Which operators carry a lower bound: 4 electrons in 4 orbitals of carbonyl sulfide

Carbonyl sulfide (COS, SMILES O=C=S). It lies along z. Bond lengths in Å: O–C 1.15; C–S 1.54. We keep 4 electrons in 4 localized RHF/6-31G orbitals, and freeze the other 26. Filled in the mean field: 1 = πx(O–C), 2 = πy(O–C). Empty: 3 = πy*(O–C–S), 4 = πx*(O–C–S).

Let a_p and b_p remove an up and a down electron from orbital p, and E_pq = a_p†a_q + b_p†b_q. Then H = Σ h_pq E_pq + ½ Σ (pq|rs) (E_pq E_rs − δ_qr E_ps) is defined by these rounded integrals, with h_pq = h_qp and (pq|rs) = (qp|rs) = (rs|pq). Any others are set to zero. That can drop small repulsion integrals, apart from their mean field, which we add to h. With that and the rounding, this H is only a model of the active space. Energies are in millihartree.
h11 = −2438, h22 = −2438, h33 = −1551, h44 = −1551, h14 = −326, h23 = −326
(11|11) = 644, (11|22) = 589, (11|33) = 446, (11|44) = 475, (22|22) = 644, (22|33) = 475, (22|44) = 446, (33|33) = 498, (33|44) = 460, (44|44) = 498
(12|12) = 28, (13|13) = 12, (14|14) = 127, (23|23) = 127, (24|24) = 12, (34|34) = 19
(11|14) = 124, (11|23) = 106, (22|14) = 106, (22|23) = 124, (33|14) = −13, (33|23) = −19, (44|14) = −19, (44|23) = −13
(12|13) = 9, (12|24) = 9, (12|34) = 15, (13|24) = 12, (13|34) = −3, (14|23) = 104, (24|34) = −3

E₀ is the lowest energy of this finite-basis H for 4 electrons with total spin 0. ⟨H⟩ is linear in the moments γ_pq = ⟨E_pq⟩ and Γ(pq|rs) = ⟨E_pq E_rs⟩ − δ_qr γ_ps, the spin-free one- and two-electron reduced density matrices (RDMs). As H is real, we can take the state to be real, with γ_pq = γ_qp and Γ(pq|rs) = Γ(rs|pq) = Γ(qp|sr). Minimizing ⟨H⟩ over all values of the moments that meet a chosen set of necessary conditions is a semidefinite program, and gives a lower bound (the variational 2-RDM method, or bootstrap).

Our operators are the excitations E_pq, the triplet excitations M_pq = √6 b_p†a_q, the singlet pairs S_pq = b_q a_p + b_p a_q, the triplet pairs T_pq = √6 a_q a_p, the hole pairs S† and T†, and c_p = √2 a_p and c†. The square roots only clear fractions. Averaging a state over all directions of its spin leaves γ and Γ unchanged, so we always do so, for trial states too. Then γ and Γ determine the averages of our operators' products. Normal ordering gives
⟨E_pq†E_rs⟩ = δ_pr γ_qs + Γ(qp|rs)
⟨M_pq†M_rs⟩ = 3δ_pr γ_qs − Γ(qp|rs) − 2Γ(qs|rp)
⟨S_pq†S_rs⟩ = Γ(pr|qs) + Γ(ps|qr)
⟨T_pq†T_rs⟩ = Γ(pr|qs) − Γ(ps|qr)
For holes, add 2δ_pq w_rs + 2δ_rs w_pq − δ_ps w_rq − δ_rq w_ps to each Γ(pq|rs), where w = δ − γ.

The N-representability conditions that we impose are:
- Sum rules, two for the number of electrons and one for the total spin: R = Σ γ_pp − 4, R_pq = Σ_r Γ(pq|rr) − 3γ_pq and V_pq = Σ_r Γ(pr|rq) are zero.
- Box bounds: 0 ≤ γ_pp ≤ 2, 0 ≤ Γ(pp|qq) ≤ 4, and any other γ is within ±1 and Γ within ±2.
- ⟨A†A⟩ ≥ 0 for each single operator A above.
- The square O†O has ⟨O†O⟩ ≥ 0 for every real combination O of the operators in a chosen basis, so that their moment matrix ⟨A†B⟩ is positive semidefinite. It has a block for each type of operator, and the constant 1 counts as type E. Complete blocks give the P (S, T), Q (S†, T†) and G (E, M) conditions.

This H is small enough to diagonalize, so we do that first. To make a trial state, we take the main kets of the exact lowest state, and optimize and round their amplitudes. This trial state, which we don't normalize, gives an upper bound. In its kets, pq creates the singlet pair a_p†b_q† + a_q†b_p†, and pp creates a_p†b_p†.
ψ = 200|11 22⟩ − 21|11 33⟩ − 21|22 44⟩ − 13|14 23⟩ − 6|11 23⟩ − 6|14 22⟩ − 4|14 33⟩ − 4|23 44⟩ + 3|12 34⟩ − 2|11 44⟩ − 2|22 33⟩ + 2|33 44⟩
Its energy is U ≈ −6219.304, and its correlation energy, counted from its first ket, is 55. The orbitals hold 1.95, 1.95, 0.05 and 0.05 electrons. By the gap we mean U minus the lower bound, and by a gain or loss a rise or fall of the lower bound. We also use E₀ to judge our progress and decide when to stop.

We start with all 73 operators in the basis. The bound is then −6220.424, and the gap is 1.120. Adding the T1 and T2 conditions as well, ⟨O†O + OO†⟩ ≥ 0 for every cubic O, would leave 0.107. The question is which of our operators the bound needs, if we let the gap grow to a limit of about 7.2. Choices are made before rounding, and ties or very near ties are broken arbitrarily. Gains, losses and computed bounds follow from the rounded gaps, so a very small gain or loss shows as zero. Moments, matrix entries, weights and other diagnostics are each rounded from unrounded values, so they can disagree in the last digits, or show as zero when small. Numbers are computed in floating point unless they are called proved. Proved bounds are rounded outwards, and the windows between them come from the printed numbers, as do percentages. By the minimizer we mean the optimal moments, taken near their analytic centre if they aren't unique.

Leaving aside the smallest blocks:
block | operators | gap without it | gap with no other block
E | 17 | 126.4 | 33.2
M | 16 | 1.585 | 221.5
S | 10 | 1.377 | 1624
S† | 10 | 1.495 | 1607
T | 6 | 1.120 | 3931
T† | 6 | 1.120 | 3931

The dual solution is a certificate: it writes ⟨H⟩ as the bound plus nonnegative terms, such as weighted squares. A term's slack is its value in ψ, so the slacks add up to the gap and show where the bound, or ψ, falls short. In a tight certificate, an operator's square can therefore have a large weight only if the operator nearly annihilates ψ. A certificate's split into squares isn't unique, so squares that we quote in different places can come from different splits.

These are some of the certificate's main squares:
weight | operator | slack
229 | E14 + 0.55 E23 − 0.31 E33 − 0.27 E44 + … | 0.74
160 | E23 − 0.29 E44 − 0.2 E33 + 0.24 + … | 0.24
91 | E24 + 0.14 E13 − 0.11 E21 + 0.07 E34 + … | 0.03
90 | E13 − 0.12 E12 + 0.06 E43 − 0.04 E42 + … | 0.03
41 | E12 − E21 − E34 + E43 | 0
33 | M23 + 0.99 M14 + 0.37 M33 + 0.37 M44 + … | 0.02
29 | M13 − M24 − 0.11 M12 + 0.11 M21 + … | 0.04
27 | S11† + S22† + 0.34 S14† + 0.34 S23† + … | 0.01
24 | S33 + S44 − 0.34 S14 − 0.34 S23 + … | 0.01
Since E14 puts an electron into the nearly full πx(O–C), it nearly annihilates ψ, and its square averages to only 0.068 there.
Since E23 puts an electron into the nearly full πy(O–C), it nearly annihilates ψ, and its square averages to only 0.068 there.
To see why E13 and E42 go together, note that E13|14 23⟩ = −E42|11 22⟩ and E13|12 34⟩ = −E42|11 22⟩. In ψ, |14 23⟩, |12 34⟩ and |11 22⟩ have amplitudes −13, 3 and 200, so they cancel in E13 − 0.05 E42. Its square averages to 0.0021 in ψ, against 0.0067 for E13 alone.

We first remove the whole of blocks T†, c and c†, which leaves a gap of 1.120. We then try removing each operator in turn, and drop E11, E22, M11, M22, S12, S13, S24, S34, S12†, S13†, S24†, S34†, T12, T13, T24 and T34, which add little. That leaves a gap of 1.122. From here we remove one operator at a time. Removing an operator is like adding an infinite ε to its diagonal entry in the moment matrix. As ε grows, the bound falls at the rate Z, the operator's diagonal entry in the certificate's Gram matrix. But Z shrinks as other operators take over, at first over the range r = −Z/(dZ/dε). So Zr is a rough guide to the loss. It is usually too low, and far too low if the others can't take over fully. One extra solve gives Z and r for every operator, from the interior-point solver's Hessian on the central path at a barrier weight of gap/200. The first time, we try every removal by solving again. After that we try the four with the least Zr, five at random, and those that lost least when last tried. We take the one that loses least, and the tables show it with a random sample of the others that we tried.

Next we remove these, with the gap after each: M12 → 1.132; M21 → 1.146.

With 41 operators left, the gap is 1.146. We try 15 removals, and show 8.
operator | Z | r | Zr | loss
E12 | 35 | 0.0012 | 0.042 | 0.094
E31 | 0.12 | 0.43 | 0.052 | 0.107
E34 | 40 | 0.0013 | 0.052 | 0.301
M13 | 29 | 0.0077 | 0.22 | 0.132
M24 | 29 | 0.0077 | 0.22 | 0.132
M42 | 0.16 | 0.77 | 0.12 | 0.122
S14 | 2.6 | 0.015 | 0.039 | 0.085
S22 | 0.26 | 0.22 | 0.057 | 0.170
We remove S14, which takes a singlet pair from πx(O–C) and πx*(O–C–S).
The new minimizer has Γ(14|14) = −0.210 (−0.200 in ψ; coefficient 127 in ⟨H⟩, counting every term with this moment) and Γ(14|44) = 0.0122 (0.0112 in ψ; coefficient −38 in ⟨H⟩). For A = S44, B = S14, C = S11 and D = S22,
⟨A†A⟩ = 2Γ(44|44) = 0.05057
⟨A†B⟩ = 2Γ(14|44) = 0.02444, ⟨B†B⟩ = Γ(11|44) + Γ(14|41) = 0.0445
⟨A†C⟩ = 2Γ(14|14) = −0.4198, ⟨B†C⟩ = 2Γ(11|14) = −0.0968, ⟨C†C⟩ = 2Γ(11|11) = 3.858
⟨A†D⟩ = 2Γ(24|24) = −0.050, ⟨B†D⟩ = 2Γ(12|42) = −0.001, ⟨C†D⟩ = 2Γ(12|12) = 0.01, ⟨D†D⟩ = 2Γ(22|22) = 3.86
So O = A − 0.33B + 0.1C + 0.01D has ⟨O†O⟩ = −0.00029, against 0.00028 in ψ.

With 40 operators left, the gap is 1.231. We try 10 removals, and show 5.
operator | Z | r | Zr | loss
E12 | 19 | 0.00093 | 0.018 | 0.032
E32 | 10 | 2.2 | 22 | 39.8
E43 | 24 | 0.0012 | 0.029 | 0.296
M34 | 1.9 | 0.057 | 0.11 | 0.140
S44 | 4.7 | 0.0066 | 0.031 | 0.081
We remove E12, which moves an electron from πy(O–C) to πx(O–C). That makes E34 matter more: its loss rises from 0.228 to 1.212.
The new minimizer has γ23 = −0.0368 (−0.0337 in ψ; coefficient −652 in ⟨H⟩) and Γ(12|34) = −0.0420 (−0.0405 in ψ; coefficient 30 in ⟨H⟩). For A = E43, B = E13, C = E12 and D = E42,
⟨A†A⟩ = γ33 + Γ(34|43) = 0.0416
⟨A†B⟩ = Γ(13|34) = −0.0107, ⟨B†B⟩ = γ33 + Γ(13|31) = 0.0073
⟨A†C⟩ = Γ(12|34) = −0.0420, ⟨B†C⟩ = γ23 + Γ(12|31) = 0.0078, ⟨C†C⟩ = γ22 + Γ(12|21) = 0.0423
⟨A†D⟩ = γ23 + Γ(24|43) = −0.047, ⟨B†D⟩ = Γ(13|24) = 0.096, ⟨C†D⟩ = Γ(12|24) = 0.046, ⟨D†D⟩ = γ22 + Γ(24|42) = 1.91
So O = A + 0.9B + 0.8C − 0.04D has ⟨O†O⟩ = −0.0037, against 0.0010 in ψ.

With 39 operators left, the gap is 1.263. We try 11 removals, and show 9.
operator | Z | r | Zr | loss
E31 | 0.048 | 0.94 | 0.045 | 0.108
E41 | 10 | 2.2 | 22 | 39.8
E42 | 0.12 | 0.83 | 0.10 | 0.228
E44 | 28 | 0.094 | 2.6 | 7.17
M43 | 1.7 | 0.067 | 0.11 | 0.224
S11 | 0.052 | 0.73 | 0.038 | 0.120
S44 | 2.4 | 0.0076 | 0.018 | 0.114
S22† | 20 | 0.013 | 0.26 | 44.6
S23† | 2.1 | 0.12 | 0.25 | 2.32
We remove E31, which moves an electron from πx(O–C) to πy*(O–C–S).
The new minimizer has Γ(13|42) = −0.0046 (−0.0019 in ψ; coefficient 24 in ⟨H⟩) and Γ(24|42) = −0.0408 (−0.0394 in ψ; coefficient 12 in ⟨H⟩). For A = E24, B = E13, C = E34 and D = E31,
⟨A†A⟩ = γ44 + Γ(24|42) = 0.0069
⟨A†B⟩ = Γ(13|42) = −0.0046, ⟨B†B⟩ = γ33 + Γ(13|31) = 0.008
⟨A†C⟩ = Γ(24|43) = −0.0099, ⟨B†C⟩ = Γ(13|43) = 0.001, ⟨C†C⟩ = γ44 + Γ(34|43) = 0.040
⟨A†D⟩ = Γ(13|24) = 0.107, ⟨B†D⟩ = Γ(13|13) = −0.007, ⟨C†D⟩ = γ14 + Γ(13|34) = −0.043, ⟨D†D⟩ = γ11 + Γ(13|31) = 1.91
So O = A + 0.4B + 0.2C − 0.05D has ⟨O†O⟩ = −0.0025, against 0.00087 in ψ.

With 38 operators left, the gap is 1.371. We try 19 removals, and show 6.
operator | Z | r | Zr | loss
E43 | 3.9 | 0.036 | 0.14 | 0.271
M31 | 0.18 | 2.0 | 0.36 | 0.403
M34 | 2.1 | 0.067 | 0.14 | 0.258
M42 | 0.20 | 2.3 | 0.46 | 0.707
M44 | 7.1 | 0.11 | 0.78 | 1.67
S11 | 0.041 | 0.67 | 0.027 | 0.074
We remove S11, which takes a singlet pair from πx(O–C). That makes M31 matter more: its loss rises from 0.403 to 1.288.
The new minimizer has Γ(24|24) = −0.049 (−0.019 in ψ; coefficient 12 in ⟨H⟩), Γ(23|23) = −0.217 (−0.200 in ψ; coefficient 127 in ⟨H⟩), Γ(14|14) = −0.215 (−0.200 in ψ; coefficient 127 in ⟨H⟩), Γ(11|11) = 1.93, Γ(12|12) = 0.009, Γ(13|13) = −0.022, Γ(22|22) = 1.93, Γ(33|33) = 0.0268, Γ(34|34) = 0.0034 and Γ(44|44) = 0.0276. For O = S33 + S44 + 0.14 S22 + 0.12 S11,
⟨O†O⟩ = 2Γ(33|33) + 2Γ(44|44) + 0.0392Γ(22|22) + 0.0288Γ(11|11) + 4Γ(34|34) + 0.56Γ(23|23) + 0.48Γ(13|13) + 0.56Γ(24|24) + 0.48Γ(14|14) + 0.0672Γ(12|12) = 0.2400 (diagonal) − 0.2485 (cross terms) = −0.0085, against 0.011 in ψ.

With 37 operators left, the gap is 1.445. We try 12 removals, and show 6.
operator | Z | r | Zr | loss
E34 | 65 | 0.028 | 1.8 | 1.503
E42 | 0.16 | 1.0 | 0.16 | 0.318
E43 | 4.1 | 0.039 | 0.16 | 0.303
M42 | 0.20 | 2.5 | 0.50 | 1.144
S23 | 4.6 | 0.036 | 0.17 | 0.329
S44 | 0.45 | 0.074 | 0.033 | 0.064
We remove S44, which takes a singlet pair from πx*(O–C–S).
The new minimizer has Γ(23|23) = −0.219 (−0.200 in ψ; coefficient 127 in ⟨H⟩) and Γ(34|34) = −0.001 (0.004 in ψ; coefficient 19 in ⟨H⟩). For A = S33, B = S23, C = S44 and D = S22,
⟨A†A⟩ = 2Γ(33|33) = 0.0542
⟨A†B⟩ = 2Γ(23|33) = 0.0255, ⟨B†B⟩ = Γ(22|33) + Γ(23|32) = 0.043
⟨A†C⟩ = 2Γ(34|34) = −0.0025, ⟨B†C⟩ = 2Γ(24|34) = 0.009, ⟨C†C⟩ = 2Γ(44|44) = 0.056
⟨A†D⟩ = 2Γ(23|23) = −0.437, ⟨B†D⟩ = 2Γ(22|23) = −0.103, ⟨C†D⟩ = 2Γ(24|24) = −0.104, ⟨D†D⟩ = 2Γ(22|22) = 3.86
So O = A − 0.3B + 0.3C + 0.1D has ⟨O†O⟩ = −0.0042, against 0.0071 in ψ.

With 36 operators left, the gap is 1.509. We try 13 removals, and show 6.
operator | Z | r | Zr | loss
M32 | 0.37 | 1.8 | 0.67 | 1.83
M34 | 2.1 | 0.074 | 0.16 | 0.280
S23 | 4.8 | 0.036 | 0.17 | 0.342
S44† | 0.31 | 0.92 | 0.29 | 0.564
T14 | 41 | 0.0070 | 0.29 | 0.407
T23 | 31 | 0.0058 | 0.18 | 0.407
We remove M34, which moves an electron from πx*(O–C–S) to πy*(O–C–S) and flips its spin. That makes E44 matter more: its loss rises from 7.59 to 161.6.
The new minimizer has Γ(22|44) = 0.072 (0.068 in ψ) and Γ(24|24) = −0.07 (−0.02 in ψ; coefficient 12 in ⟨H⟩). For A = M24, B = M34, C = M31 and D = M42,
⟨A†A⟩ = 3γ44 − 2Γ(22|44) − Γ(24|42) = 0.0399
⟨A†B⟩ = −2Γ(23|44) − Γ(24|43) = −0.041, ⟨B†B⟩ = 3γ44 − 2Γ(33|44) − Γ(34|43) = 0.107
⟨A†C⟩ = −Γ(13|24) − 2Γ(14|23) = 0.430, ⟨B†C⟩ = 3γ14 − Γ(13|34) − 2Γ(14|33) = −0.13, ⟨C†C⟩ = 3γ11 − 2Γ(11|33) − Γ(13|31) = 5.74
⟨A†D⟩ = −3Γ(24|24) = 0.20, ⟨B†D⟩ = −3Γ(24|34) = −0.02, ⟨C†D⟩ = −2Γ(12|43) − Γ(13|42) = 0.02, ⟨D†D⟩ = 3γ22 − 2Γ(22|44) − Γ(24|42) = 5.75
So O = A + 0.3B − 0.07C − 0.03D has ⟨O†O⟩ = −0.0081, against 0.0036 in ψ.

With 35 operators left, the gap is 1.789. We try 10 removals, and show 7.
operator | Z | r | Zr | loss
E23 | 231 | 0.37 | 85 | 168.8
E42 | 0.18 | 1.0 | 0.18 | 0.344
M24 | 26 | 0.025 | 0.65 | 0.641
M43 | 1.9 | 0.092 | 0.17 | 0.424
S23 | 5.3 | 0.037 | 0.20 | 0.381
T14 | 41 | 0.0055 | 0.23 | 0.360
T23 | 26 | 0.0060 | 0.16 | 0.360
We remove E42, which moves an electron from πy(O–C) to πx*(O–C–S).
The new minimizer has Γ(13|31) = −0.043 (−0.039 in ψ; coefficient 12 in ⟨H⟩) and Γ(13|42) = −0.006 (−0.002 in ψ; coefficient 24 in ⟨H⟩). For A = E13, B = E24 and C = E42,
⟨A†A⟩ = γ33 + Γ(13|31) = 0.0059
⟨A†B⟩ = Γ(13|42) = −0.0059, ⟨B†B⟩ = γ44 + Γ(24|42) = 0.008
⟨A†C⟩ = Γ(13|24) = 0.112, ⟨B†C⟩ = Γ(24|24) = −0.034, ⟨C†C⟩ = γ22 + Γ(24|42) = 1.91
So O = A + 0.4B − 0.05C has ⟨O†O⟩ = −0.0026, against 0.0024 in ψ.

With 34 operators left, the gap is 2.133. We try 15 removals, and show 8.
operator | Z | r | Zr | loss
E13 | 71 | 0.015 | 1.1 | 2.21
E33 | 30 | 0.12 | 3.6 | 6.02
M31 | 0.24 | 2.3 | 0.55 | 1.58
S22 | 0.32 | 1.6 | 0.51 | 1.01
S23 | 3.7 | 0.036 | 0.13 | 0.234
S11† | 18 | 0.020 | 0.36 | 56.8
T14 | 35 | 0.0018 | 0.063 | 0.561
T23 | 35 | 0.0017 | 0.060 | 0.561
We remove S23, which takes a singlet pair from πy(O–C) and πy*(O–C–S).
The new minimizer has Γ(23|33) = 0.0159 (0.011 in ψ; coefficient −38 in ⟨H⟩), Γ(23|23) = −0.210 (−0.200 in ψ; coefficient 127 in ⟨H⟩), Γ(22|22) = 1.92, Γ(22|23) = −0.044, Γ(22|33) = 0.023, Γ(23|32) = 0.023 and Γ(33|33) = 0.0230. For O = S33 − 0.4 S23 + 0.1 S22,
⟨O†O⟩ = 2Γ(33|33) + 0.16[Γ(22|33) + Γ(23|32)] + 0.02Γ(22|22) − 1.6Γ(23|33) + 0.4Γ(23|23) − 0.16Γ(22|23) = 0.0460 + 0.0074 + 0.0384 − 0.0254 − 0.0840 + 0.0070 = −0.0106, against 0.0011 in ψ.

With 33 operators left, the gap is 2.367. We try 9 removals, and show 8.
operator | Z | r | Zr | loss
E21 | 41 | 0.041 | 1.7 | 1.89
E43 | 4.8 | 0.066 | 0.32 | 26.66
M33 | 9.2 | 0.091 | 0.84 | 1.48
M43 | 1.5 | 0.072 | 0.11 | 0.380
S22† | 11 | 0.023 | 0.25 | 127.8
S23† | 3.0 | 0.12 | 0.36 | 35.8
S33† | 0.15 | 1.2 | 0.18 | 0.503
T23 | 34 | 0.0016 | 0.054 | 0.539
We remove M43, which moves an electron from πy*(O–C–S) to πx*(O–C–S) and flips its spin. That makes E33 matter more: its loss rises from 5.78 to 252.5.

With 32 operators left, the gap is 2.747. We try 10 removals, and show 6.
operator | Z | r | Zr | loss
E44 | 39 | 0.50 | 20 | 303
M13 | 10 | 0.013 | 0.13 | 0.59
M44 | 6.8 | 0.11 | 0.75 | 1.35
S22† | 12 | 0.021 | 0.25 | 127.9
S33† | 0.20 | 1.3 | 0.26 | 0.83
T14 | 27 | 0.0018 | 0.049 | 0.34
We remove T14, which takes a triplet pair from πx(O–C) and πx*(O–C–S).

Next we remove T23, which leaves a gap of 3.09.

With 30 operators left, the gap is 3.09. We try 12 removals, and show 7.
operator | Z | r | Zr | loss
E33 | 37 | 0.49 | 18 | 252.1
E44 | 37 | 0.58 | 21 | 303
M13 | 19 | 0.024 | 0.46 | 0.26
S33 | 31 | 0.093 | 2.9 | 1.11
S14† | 2.5 | 0.11 | 0.28 | 36.1
S22† | 13 | 0.018 | 0.23 | 128.0
S33† | 0.25 | 1.4 | 0.35 | 0.92
We remove M13, which moves an electron from πy*(O–C–S) to πx(O–C) and flips its spin. That makes M24 matter more: its loss rises from 0.82 to 2.77.

With 29 operators left, the gap is 3.35. We try 19 removals, and show 6.
operator | Z | r | Zr | loss
M14 | 47 | 0.14 | 6.6 | 5.55
M24 | 49 | 0.16 | 7.8 | 2.77
M33 | 7.7 | 0.12 | 0.92 | 1.74
M42 | 0.044 | 22 | 1.0 | 1.05
S23† | 3.1 | 0.13 | 0.40 | 35.7
S44† | 0.44 | 1.8 | 0.79 | 1.49
We remove M42, which moves an electron from πy(O–C) to πx*(O–C–S) and flips its spin.

With 28 operators left, the gap is 4.40. We try 12 removals, and show 8.
operator | Z | r | Zr | loss
E13 | 37 | 0.010 | 0.37 | 2.30
E14 | 239 | 0.55 | 131 | 192.8
M32 | 0.31 | 2.6 | 0.81 | 1.87
S22 | 0.43 | 1.9 | 0.82 | 1.53
S33 | 34 | 0.12 | 4.1 | 1.53
S11† | 35 | 0.054 | 1.9 | 80.2
S14† | 1.8 | 0.071 | 0.13 | 36.0
S44† | 0.72 | 2.5 | 1.8 | 23.98
We remove S22, which takes a singlet pair from πy(O–C). That makes M32 matter more: its loss rises from 1.87 to 3.49.

Next we remove S33, which leaves a gap of 5.93.

Every removal that we try now would take the gap past our limit, so we stop. A check of all the removals shows that the cheapest, of M31, would raise it to 7.41. We end with these 26 operators, for which the bound is −6225.23 and the gap is 5.93:
Block E: all but E11, E12, E22, E31 and E42
Block M: M14, M23, M24, M31, M32, M33, M41, M44
Block S†: all but S12†, S13†, S24† and S34†

Losses don't add. Two operators that can stand in for each other lose more together than the sum, and two that need each other lose less. We try a random 40 of the 231 pairs that share an orbital or a block. These are the three that lose most relative to the sum, the two that lose least, and three more at random:
A | B | without A | without B | without both
1 | E43 | 25.6 | 29.5 | 43.0
E13 | S14† | 2.24 | 36.0 | 95.9
E14 | E41 | 191.3 | 43.6 | 726
E24 | M44 | 2.55 | 1.64 | 51.9
E32 | M33 | 45.2 | 1.57 | 65.6
E34 | E43 | 30.1 | 29.5 | 30.3
E34 | E44 | 30.1 | 310 | 479
M24 | S23† | 1.48 | 35.9 | 37.3

For comparison, a greedy search upwards from an empty basis picks these, with the gap after each: E14, E23, E41 and E44 → 1964; E33 → 968; E32 → 702; S11†, S14†, S22† and S23† → 447; the constant → 352; E13, E34, E42 and E43 → 159.0; E12 → 81.9; S44† → 51.0; S33† → 21.03; S12† and S34† → 11.69; E24 → 9.21; E11 → 6.90; S13† → 5.03; S24† → 2.560; E31 → 2.267; E21 → 2.076.

For a proof in whole numbers, we take the conditions that we chose, and leave out operators or split blocks wherever that loses little. We then search for whole numbers near their sum-of-squares certificate for 20⟨H⟩, by lattice reduction and simulated annealing, having found nothing good enough for 4⟨H⟩ or 10⟨H⟩. Each Gram matrix Z below is given by its lower triangle. It is positive semidefinite, since in Gaussian elimination every pivot is positive, and so Σ Z_AB ⟨A†B⟩ ≥ 0.

E14: 4859
E23: 2172 4585
E44: −1447 −1739 1044
E33: −1798 −1547 523 1018
E32: 944 839 −412 −431 232
E41: 813 893 −395 −416 219 214
1: 439 472 −210 −223 117 114 61
Pivots: 4859, 3614, 283, 1.3, 0.40, 0.12, 0.07

E24: 2388
E21: −92 1360
E34: 218 922 665
E13: 211 −124 −84 122
E43: −110 271 164 0 72
Pivots: 2388, 1356, 6.9, 12, 2.7

M14: 775
M23: 306 762
M44: 356 263 193
M33: 186 280 130 117
M32: −44 −91 −34 −34 11
M41: −83 −35 −38 −20 5 9
Pivots: 775, 641, 6.1, 1.5, 0.03, 0.03

M24: 961
M31: −82 7
Pivots: 961, 0.003

S11†: 785
S22†: 140 590
S23†: 152 90 50
S14†: 44 90 29 27
S44†: 104 60 25 12 17
S33†: 60 79 18 12 13 13
Pivots: 785, 565, 14, 3.1, 0.17, 0.006

Single squares, with |O|² = O†O: 425|S12†|² + 2268|T23|²
Sum rules: −29456 R + 5777 R11 + 4240 R14 + 5578 R22 + 4240 R23 + 3150 R33 + 5264 R44 − 907 V11 + 544 V14 − 318 V22 + 360 V23 + 1032 V33 − 869 V44
Subtract the averages of all these from 20⟨H⟩. For example, these coefficients of 20⟨H⟩ split as follows:
γ14: −13040 = 132 (E) − 228 (M) − 224 (S†) − 12720 (sum rules)
γ23: −13040 = 316 (E) − 204 (M) − 432 (S†) − 12720 (sum rules)
Γ(11|14): 4960 = 176 (S†) + 4784 (sum rules)
Γ(11|23): 4240 = 4240 (sum rules)
Γ(12|21): 560 = 1360 (E) + 425 (single squares) − 1225 (sum rules)
Γ(14|14): 2540 = 1626 (E) + 498 (M) + 416 (S†)
Γ(14|22): 4240 = 4240 (sum rules)
Γ(14|23): 4160 = 3674 (E) + 486 (M)
Γ(14|32): 4160 = 4782 (E) − 622 (M)
Γ(23|23): 2540 = 1678 (E) + 546 (M) + 316 (S†)
The remainder is −124509 − 3γ11 + 7Γ(11|33) + 105Γ(33|33) + 86Γ(44|44), which by the box bounds is at least −124515.
So E₀ ≥ −124515/20. The computed bound was −6225.23, so this shorter proof gives up 0.52.

With the trial state, we have proved −6225.75 ≤ E₀ ≤ −6219.30, a window of 6.45, or 12% of ψ's correlation energy. Our earlier diagonalization gave E₀ ≈ −6219.34, so the lower bound is off by 6.41 and the upper by 0.04.